Density-matrix bounds for HBeOH as O–Be–H1 bends, (8e, 9o)

The model geometry is linear, with these bond lengths in Å: Be–O 1.39; Be–H1 1.33; O–H2 0.95. From there the angle O–Be–H1 is set to θ = 90°, 105°, 120°, 135°, 150°, 165° and 180°, the two arms turning rigidly. At each point H is the Coulomb Hamiltonian of 8 electrons in the 9 natural orbitals of a ¹A′ CASSCF/def2-SVP solution, with 3 inner orbitals (3 a′) kept full. This finite model is defined by its integrals in double precision, and its lower bounds say nothing about the continuum.

Orbitals at 165° (Cs labels; main atomic weights; outer means beyond the valence shells):
1 (a′): σ(Be–H1); H1 1s 66%, Be 2s 22%
2 (a″): O 2pπ
3 (a′): O 2p
4 (a′): σ(O–H2); O 2p 63%, H2 1s 27%
5 (a′): σ*(Be–O, Be–H1); Be 2p 26%, Be 2s 23%, non-valence 35%
6 (a′): σ*(O–H2); H2 1s 51%, O 2p 19%
7 (a″): partly outer O p
8 (a′): σ*(Be–H1); Be 2p 40%, H1 1s 15%, Be 2s 14%, non-valence 18%
9 (a′): outer

E(θ) is H's lowest singlet eigenvalue, in millihartree (mEh) from −90.629 hartree. The correlation energy will mean its depth below the restricted Hartree–Fock solution of H that is reached from Φ, the closed-shell determinant of these orbitals with most weight in that state. How do the lower bounds hold up along this path, and do MP2 or coupled cluster fall below them?

Energy bounds are rounded outwards (lower ones down, upper ones up), and MP2, CCSD and CCSD(T) energies towards E. The bounds' gaps, and the percentages that follow, come from the printed numbers.

⟨H⟩ is linear in the one- and two-electron density matrices (the moments), so its minimum under conditions that every state obeys is a lower bound, here certified in interval arithmetic. The minimizing moments are called the optimum. With annihilators a, occupations n = a†a and their total N, ⟨B†B⟩ ≥ 0 for any linear combination B of monomials aa (D), a†a† (Q) or a†a (G). For aaa (T1) or a†aa (T2), the three-electron terms cancel in ⟨B†B + BB†⟩ ≥ 0. The moments are spin-invariant, and obey the sum rules ⟨X(N − 8)⟩ = ⟨XS_z⟩ = 0 for X = 1 or a†a.

Full CI gives the trial state Ψ (¹A′), which is numerically exact, so the gaps below are the lower bounds' own slack.
θ | natural occupations | weight of Φ | correlation energy | E ≤
90° | 1.98 1.98 1.97 1.94 0.06 0.02 0.02 0.02 0.00 | 0.93 | 122 | −27.198
105° | 1.98 1.98 1.98 1.96 0.04 0.02 0.02 0.02 0.00 | 0.94 | 117 | −56.142
120° | 1.98 1.98 1.98 1.97 0.03 0.02 0.02 0.02 0.00 | 0.95 | 114 | −77.700
135° | 1.98 1.98 1.98 1.97 0.03 0.02 0.02 0.02 0.00 | 0.95 | 111 | −93.050
150° | 1.98 1.98 1.98 1.98 0.03 0.02 0.02 0.02 0.00 | 0.96 | 110 | −103.101
165° | 1.98 1.98 1.98 1.98 0.02 0.02 0.02 0.02 0.00 | 0.96 | 109 | −108.598
180° | 1.98 1.98 1.98 1.98 0.02 0.02 0.02 0.02 0.00 | 0.96 | 108 | −110.234

Lower bounds, with each gap as a share of the correlation energy:
θ | DQ | DQG | DQG+T1 | DQG+T1+T2
90° | −661 (520%) | −35.18 (6.5%) | −30.93 (3.1%) | −27.494 (0.24%)
105° | −646 (504%) | −62.91 (5.8%) | −59.29 (2.7%) | −56.409 (0.23%)
120° | −643 (496%) | −83.86 (5.4%) | −80.54 (2.5%) | −77.952 (0.22%)
135° | −644 (496%) | −98.87 (5.2%) | −95.72 (2.4%) | −93.291 (0.22%)
150° | −644 (492%) | −108.70 (5.1%) | −105.66 (2.3%) | −103.335 (0.21%)
165° | −644 (491%) | −113.99 (4.9%) | −111.04 (2.2%) | −108.825 (0.21%)
180° | −648 (498%) | −115.07 (4.5%) | −112.52 (2.1%) | −110.455 (0.20%)
mean seconds | 0.4 | 0.7 | 1.6 | 15

Next is the DQG optimum, uncertified. An eigenvalue is the least value of a condition's mean square over B with coefficients of norm 1 (– if above −10⁻⁵).
θ | DQG gap | largest difference from Ψ's occupations | T1 eigenvalue | T2 eigenvalue | gap closed by T1
90° | 7.982 | 0.0047 | −0.0037 | −0.0071 | 53%
105° | 6.768 | 0.0041 | −0.0030 | −0.0057 | 53%
120° | 6.16 | 0.0036 | −0.0029 | −0.0050 | 54%
135° | 5.82 | 0.0034 | −0.0029 | −0.0048 | 54%
150° | 5.599 | 0.0032 | −0.0028 | −0.0051 | 54%
165° | 5.392 | 0.0030 | −0.0028 | −0.0078 | 55%
180° | 4.836 | 0.0028 | −0.0026 | −0.011 | 53%

At 90°, where the DQG gap is largest in mEh, Ψ has the leading weights |222200000⟩ 0.934, |222020000⟩ 0.026, |022202000⟩ 0.0043 (digits are occupations of that point's natural orbitals, in order). The DQG optimum violates T1, for example on orbitals 3 [on O], 5 [σ*(Be–H1)], 7 [σ*(O–H2)] and 8 [σ*(Be–O, O–H2)]. Take B₁ = a₇↑a₅↑a₃↑ and B₂ = a₈↑a₅↑a₃↑ (braces are anticommutators).
rounded mean of | Ψ | DQG
{B₁†, B₁} = n₃↑n₅↑n₇↑ + (1−n₃↑)(1−n₅↑)(1−n₇↑) = 1 − n₃↑ − n₅↑ − n₇↑ + n₃↑n₅↑ + n₃↑n₇↑ + n₅↑n₇↑ | 0.0064 | 0.0049
{B₂†, B₂} = n₃↑n₅↑n₈↑ + (1−n₃↑)(1−n₅↑)(1−n₈↑) | 0.0032 | 0.0016
{B₁†, B₂} = [n₃↑n₅↑ − (1−n₃↑)(1−n₅↑)]a†₇↑a₈↑ = −(1 − n₃↑ − n₅↑)a†₇↑a₈↑ | 0.0037 | 0.0045
In the last column the cross term's size exceeds the Cauchy–Schwarz limit √(0.0049×0.0016) = 0.0028. For B = B₁ − B₂, ⟨B†B + BB†⟩ = 0.0049 + 0.0016 − 2×0.0045 = −0.0025, against 0.0022 in Ψ. Alone, this 2×2 block gives E ≥ −35.14, closing 0.5% of the gap.

That optimum also violates T2, for example on orbitals 1 [O 2pπ], 5 [σ*(Be–H1)] and 6 [partly outer O p]. For B = a†₅↓a₆↑a₁↑, {B†, B} = n₁↑(1−n₅↓)n₆↑ + (1−n₁↑)n₅↓(1−n₆↑) = n₅↓ − n₁↑n₅↓ + n₁↑n₆↑ − n₅↓n₆↑ has the mean 0.0005 in Ψ, but −0.0012 in that optimum. Alone, this inequality gains next to nothing.

At 165°, Ψ has the leading weights |222200000⟩ 0.957, |211210100⟩ 0.0048, |202200200⟩ 0.0042. The DQG optimum violates T1, for example on orbitals 2 [O 2pπ], 7 [partly outer O p] and 9 [outer]. Take B₁ = a₉↓a₉↑a₇↑ and B₂ = a₇↑a₂↓a₂↑.
rounded mean of | Ψ | DQG
{B₁†, B₁} = n₇↑n₉↑n₉↓ + (1−n₇↑)(1−n₉↑)(1−n₉↓) = 1 − n₇↑ − n₉↑ − n₉↓ + n₇↑n₉↑ + n₇↑n₉↓ + n₉↑n₉↓ | 0.9873 | 0.9880
{B₂†, B₂} = n₂↑n₂↓n₇↑ + (1−n₂↑)(1−n₂↓)(1−n₇↑) | 0.0005 | 0.0001
{B₁†, B₂} = [n₇↑ + (1−n₇↑)]a†₉↑a†₉↓a₂↓a₂↑ = a†₉↑a†₉↓a₂↓a₂↑ | −0.0135 | −0.0250
In the last column the cross term's size exceeds the Cauchy–Schwarz limit √(0.9880×0.0001) = 0.0099. For B = B₁ + 26B₂, ⟨B†B + BB†⟩ = 0.9880 + 676×0.0001 − 52×0.0250 = −0.2444, against 0.6233 in Ψ. Alone, this 2×2 block gains next to nothing.

That optimum also violates T2, for example on orbitals 2 [O 2pπ], 5 [σ*(Be–O, Be–H1)] and 7 [partly outer O p]. For B = a†₅↓a₇↑a₂↑, {B†, B} = n₂↑(1−n₅↓)n₇↑ + (1−n₂↑)n₅↓(1−n₇↑) = n₅↓ − n₂↑n₅↓ + n₂↑n₇↑ − n₅↓n₇↑ has the mean 0.0004 in Ψ, but −0.0005 in that optimum. Alone, this inequality gains next to nothing.

At 180°, Ψ has the leading weights |222200000⟩ 0.957, |211201100⟩ 0.0069, |022200020⟩ 0.0066. The DQG optimum violates T1, for example on orbitals 1 [σ(Be–H1)], 5 [σ*(O–H2)], 6 [partly outer O p] and 8 [σ*(Be–H1)]. Take B₁ = a₆↑a₅↓a₁↑ and B₂ = a₈↓a₆↑a₁↑.
rounded mean of | Ψ | DQG
{B₁†, B₁} = n₁↑n₅↓n₆↑ + (1−n₁↑)(1−n₅↓)(1−n₆↑) = 1 − n₁↑ − n₅↓ − n₆↑ + n₁↑n₅↓ + n₁↑n₆↑ + n₅↓n₆↑ | 0.0097 | 0.0027
{B₂†, B₂} = n₁↑n₆↑n₈↓ + (1−n₁↑)(1−n₆↑)(1−n₈↓) | 0.0018 | 0.0000
{B₁†, B₂} = −[n₁↑n₆↑ − (1−n₁↑)(1−n₆↑)]a†₅↓a₈↓ = (1 − n₁↑ − n₆↑)a†₅↓a₈↓ | 0.0040 | 0.0013
In the last column B₂ has a mean square of about zero, which by Cauchy–Schwarz leaves no room for such a cross term. For B = B₁ − 2B₂, ⟨B†B + BB†⟩ = 0.0027 + 4×0.0000 − 4×0.0013 = −0.0025, against 0.0009 in Ψ. Alone, this 2×2 block gains next to nothing.

MP2, CCSD (iterated from the CISD amplitudes) and CCSD(T) are floating-point values for the same H, on the restricted Hartree–Fock solution that Φ relaxes to.
θ | HOMO–LUMO gap (hartree) | MP2 | CCSD | CCSD(T)
90° | 0.63 | −12.6 | −26.44 | −26.75
105° | 0.74 | −43.3 | −55.51 | −55.72
120° | 0.83 | −66.1 | −77.12 | −77.29
135° | 0.90 | −82.2 | −92.50 | −92.65
150° | 0.96 | −92.8 | −102.57 | −102.71
165° | 1.00 | −98.7 | −108.08 | −108.21
180° | 1.03 | −100.8 | −109.73 | −109.84
All the values shown lie above the upper bounds, and so above E.

One point's lower bound and another's upper bound enclose E(90°) − E(180°), which the trial energies put at 83.036.
conditions | at least | at most | width over that
DQG | −35.18 − (−110.234) = 75.054 | −27.198 − (−115.07) = 87.872 | 15%
DQG+T1 | −30.93 − (−110.234) = 79.304 | −27.198 − (−112.52) = 85.322 | 7.2%
DQG+T1+T2 | −27.494 − (−110.234) = 82.74 | −27.198 − (−110.455) = 83.257 | 0.62%
DQG+T1+T2 proves that 180° is the lowest of these points in this orbital space, whereas DQG+T1 cannot rule out 165°.